Casimir bounds for spins 1/2 on a centred wheel with 10 spokes

All 11 sites have spin s = 1/2. H = Σ J Sᵢ·Sⱼ over 20 bonds:
J = 1 on the path 1–2–…–11, 1–10, 1–11, 2–11, 3–11, 4–11, 5–11, 6–11, 7–11, 8–11, 9–11
Bound E₀, the lowest of its 2048 energies, by splitting H into solvable pieces.

Bounds are rounded outwards (lower ones down, upper ones up). Gaps, the slack and its shares come from the printed numbers.

If H is a sum of pieces, E₀ is at least the sum of their lowest eigenvalues. S(A) sums the spins on the sites A, so S(A)² = Σ s(s+1) + 2Σ Sᵢ·Sⱼ. Two such spins of sizes a and b, coupled to c (written a ⊗ b → c), have S(A)·S(B) = [c(c+1) − a(a+1) − b(b+1)]/2. Images are under the 20 symmetries generated by (2 10)(3 9)(4 8)(5 7) and (1 2 3 4 5 6 7 8 9 10).

Minimizing each bond, E₀ ≥ −20×(1/2)×(1/2 + 1) = −15. That would need S₁₁·S(1…10) = −10×0.75 = −7.5, below its minimum −3.

A star is a site with some of its neighbours. A linear program shares the couplings among stars:
  0.5 S₁₁·S(1…10) ≥ −0.5×(1/2)×(5 + 1) = −1.5
  0.5 S₁·S(2,10,11) ≥ −0.5×(1/2)×(3/2 + 1) = −0.625 [10 images]
Pairs in several pieces get their full J: 2×0.5 = 1 on 1–2, 1–11 (and pairs equivalent by symmetry). So E₀ ≥ −1.5 − 10×0.625 = −7.75. No weights do better: ⟨Sᵢ·Sⱼ⟩ = −0.475 on 1–2, 1–10, 2–3, 3–4, 4–5, 5–6, 6–7, 7–8, 8–9, 9–10; −0.3 on 1–11, 2–11, 3–11, 4–11, 5–11, 6–11, 7–11, 8–11, 9–11, 10–11 obeys all such inequalities at this energy. But it makes S(1,2,11)² = 2.25 + 2×(−0.475 − 2×0.3) = 0.1, below its minimum 0.75.

Adding triangles:
  0.25 S₁·S(2,10) ≥ −0.25×(1/2)×(1 + 1) = −0.25 [10 images]
  0.25 S(1,2,11)² ≥ 0.25×(1/2)×(3/2) = 0.1875 [10 images]
Pairs in several pieces get their full J: 0.5 + 2×0.25 = 1 on 1–2; 2×0.5 = 1 on 1–11 (and pairs equivalent by symmetry). Subtract the squares' s(s+1) terms, 7.5×0.75 = 5.625. So E₀ ≥ −10×0.25 + 10×0.1875 − 5.625 = −6.25. Bicliques such as S(1,3)·S(2,11) gain nothing.

S(A)², S(B)² and S(A)·S(B) commute, so mixed pieces are solvable too, bonded or not:
  (11/50) S₁₁·S(1…10) + (1/50) S(1…10)² is least at 1/2 ⊗ 2 → 3/2: (11/50)×(−3/2) + (1/50)×6 = −21/100
  −(3/250) S₁·S(3,4,5,6,11) + (1/500) S(3,4,5,6,11)² is least at 1/2 ⊗ 3/2 → 2: −(3/250)×(3/4) + (1/500)×(15/4) = −3/2000 [20 images]
  −(3/500) S₁·S(3,4,5,9,11) + (1/1000) S(3,4,5,9,11)² is least at 1/2 ⊗ 3/2 → 2: −(3/500)×(3/4) + (1/1000)×(15/4) = −3/4000 [20 images]
  −(3/500) S(1,5)·S(7,8,9,11) + (3/1000) S(7,8,9,11)² is least at 1 ⊗ 1 → 2: −(3/500)×1 + (3/1000)×2 = 0 [10 images]
  (229/500) S₁·S(2,10,11) + (19/250) S(2,10,11)² is least at 1/2 ⊗ 3/2 → 1: (229/500)×(−5/4) + (19/250)×(15/4) = −23/80 [10 images]
  −(79/500) S₁·S₃ ≥ −(79/500)×(1/2)×(1/2) = −79/2000; likewise S₁·S₉, S₂·S₄, S₂·S₁₀, S₃·S₅, S₄·S₆, S₅·S₇, S₆·S₈, S₇·S₉ and S₈·S₁₀
Pairs in several pieces get their full J: 2×229/500 + 1/25 + 2×3/500 + 6×1/250 + 4×1/500 = 1 on 1–2; 19/125 + 1/25 + 3/500 + 4×1/250 + 2×1/500 − 6×3/500 − 2×3/250 − 79/500 = 0 on 1–3; 1/25 + 2×1/250 − 4×3/500 − 2×3/250 = 0 on 1–4; 1/25 + 4×1/500 − 4×3/500 − 2×3/250 = 0 on 1–5; 1/25 + 4×1/500 − 4×3/250 = 0 on 1–6; 229/500 + 11/50 + 2×19/125 + 3×3/500 + 8×1/250 + 8×1/500 − 4×3/500 − 2×3/250 = 1 on 1–11 (and pairs equivalent by symmetry). Subtract the squares' s(s+1) terms, (29/10)×(3/4) = 87/40. So E₀ ≥ −21/100 − 20×3/2000 − 20×3/4000 − 10×23/80 − 10×79/2000 − 87/40 = −57/10.

Any state's mean energy bounds E₀ from above. A collinear state with 2, 4, 6, 8, 10 down frustrates 1–11, 3–11, 5–11, 7–11, 9–11 and gives −15×0.25 + 5×0.25 = −2.5. In a coupled state Sᵢ acts as gᵢS(A) (projection theorem), with g = 1 at first. Joining A to B adds the energy K times the product S(A)·S(B), where K = Σ J gᵢgⱼ over the bonds between them:
  Align S(2,10) to 1: g = 1/2.
  Align S(3,5) to 1: g = 1/2.
  Align S(7,9) to 1: g = 1/2.
  S(3,5) with S₄, 1 ⊗ 1/2 → 1/2: product (0.75 − 2 − 0.75)/2 = −1, K = 2×1×(1/2) = 1, energy −1; g scales by (2 − 1)/0.75 = 4/3 and −1/3.
  S₁ with S(2,10), 1/2 ⊗ 1 → 1/2: product (0.75 − 0.75 − 2)/2 = −1, K = 2×1×(1/2) = 1, energy −1; g scales by (0.75 − 1)/0.75 = −1/3 and 4/3.
  S(1,2,10) with S₆, 1/2 ⊗ 1/2 → 1: product (2 − 0.75 − 0.75)/2 = 0.25, K = 0, energy 0; g scales by 1/2 and 1/2.
  S(7,9) with S₈, 1 ⊗ 1/2 → 1/2: product (0.75 − 2 − 0.75)/2 = −1, K = 2×1×(1/2) = 1, energy −1; g scales by (2 − 1)/0.75 = 4/3 and −1/3.
  S(3,4,5) with S(7,8,9), 1/2 ⊗ 1/2 → 1: product (2 − 0.75 − 0.75)/2 = 0.25, K = 0, energy 0; g scales by 1/2 and 1/2.
  S(1,2,6,10) with S(3,4,5,7,8,9), 1 ⊗ 1 → 1: product (2 − 2 − 2)/2 = −1, K = 2×1×(1/3)×(1/3) + 2×1×(1/3)×(1/2) = 5/9, energy −5/9; g scales by 1/2 and 1/2.
  S(1…10) with S₁₁, 1 ⊗ 1/2 → 1/2: product (0.75 − 2 − 0.75)/2 = −1, K = 3×1×(−1/12) + 6×1×(1/6) + 1×(1/4) = 1, energy −1.
So E₀ ≤ −4×1 − 5/9 = −41/9, with S = 1/2.

method | certified E₀ | relative gap to −5.0922
20 bonds | ≥ −15.0000 | 195%
+ 1053 stars | ≥ −7.7500 | 52%
+ 10 triangles | ≥ −6.2500 | 23%
+ 10 bicliques | ≥ −6.2500 | 23%
71 pieces as above | ≥ −5.7000 | 12%
best mixed pieces found on pairs, ≤ 6 connected sites, stars or bicliques (<0.1 s) | ≥ −5.6915 | 12%
SDP, ⟨O†O⟩ ≥ 0 for O linear in the spins (6 moments, <0.1 s) | ≥ −8.4376 | 66%
SDP, O quadratic (72 moments, 0.1 s) | ≥ −5.1645 | 1.4%
collinear | ≤ −2.5000 | 51%
coupled | ≤ −4.5555 | 11%
diagonalization (blocks ≤ 165, <0.1 s) | −5.0923 to −5.0922 | 0

Uncertified ⟨Sᵢ·Sⱼ⟩, averaged over images, in the ground state (coupled state in brackets): −0.409 (−0.356) on 1–2, −0.100 (−0.100) on 1–11. The last split's slack, −5.0922 + 5.7 = 0.6078, divides among its pieces by how far their means in that state (from unrounded correlations) exceed their minima:
piece | mean | minimum | share with images
0.458 S₁·S(2,10,11) + 0.076 S(2,10,11)² | −0.2536 | −0.2875 | 56%
−0.158 S₁·S₃ | −0.0274 | −0.0395 | 20%
−0.012 S₁·S(3,4,5,6,11) + 0.002 S(3,4,5,6,11)² | 0.0019 | −0.0015 | 11%
0.22 S₁₁·S(1…10) + 0.02 S(1…10)² | −0.180 | −0.21 | 5%
−0.006 S(1,5)·S(7,8,9,11) + 0.003 S(7,8,9,11)² | 0.0026 | 0 | 4%
−0.006 S₁·S(3,4,5,9,11) + 0.001 S(3,4,5,9,11)² | 0.0005 | −3/4000 | 4%

Diagonalization finds S = 1/2 for the ground state. It puts other total spins, led by 3/2, above −4.4760, so at least 0.6162 higher.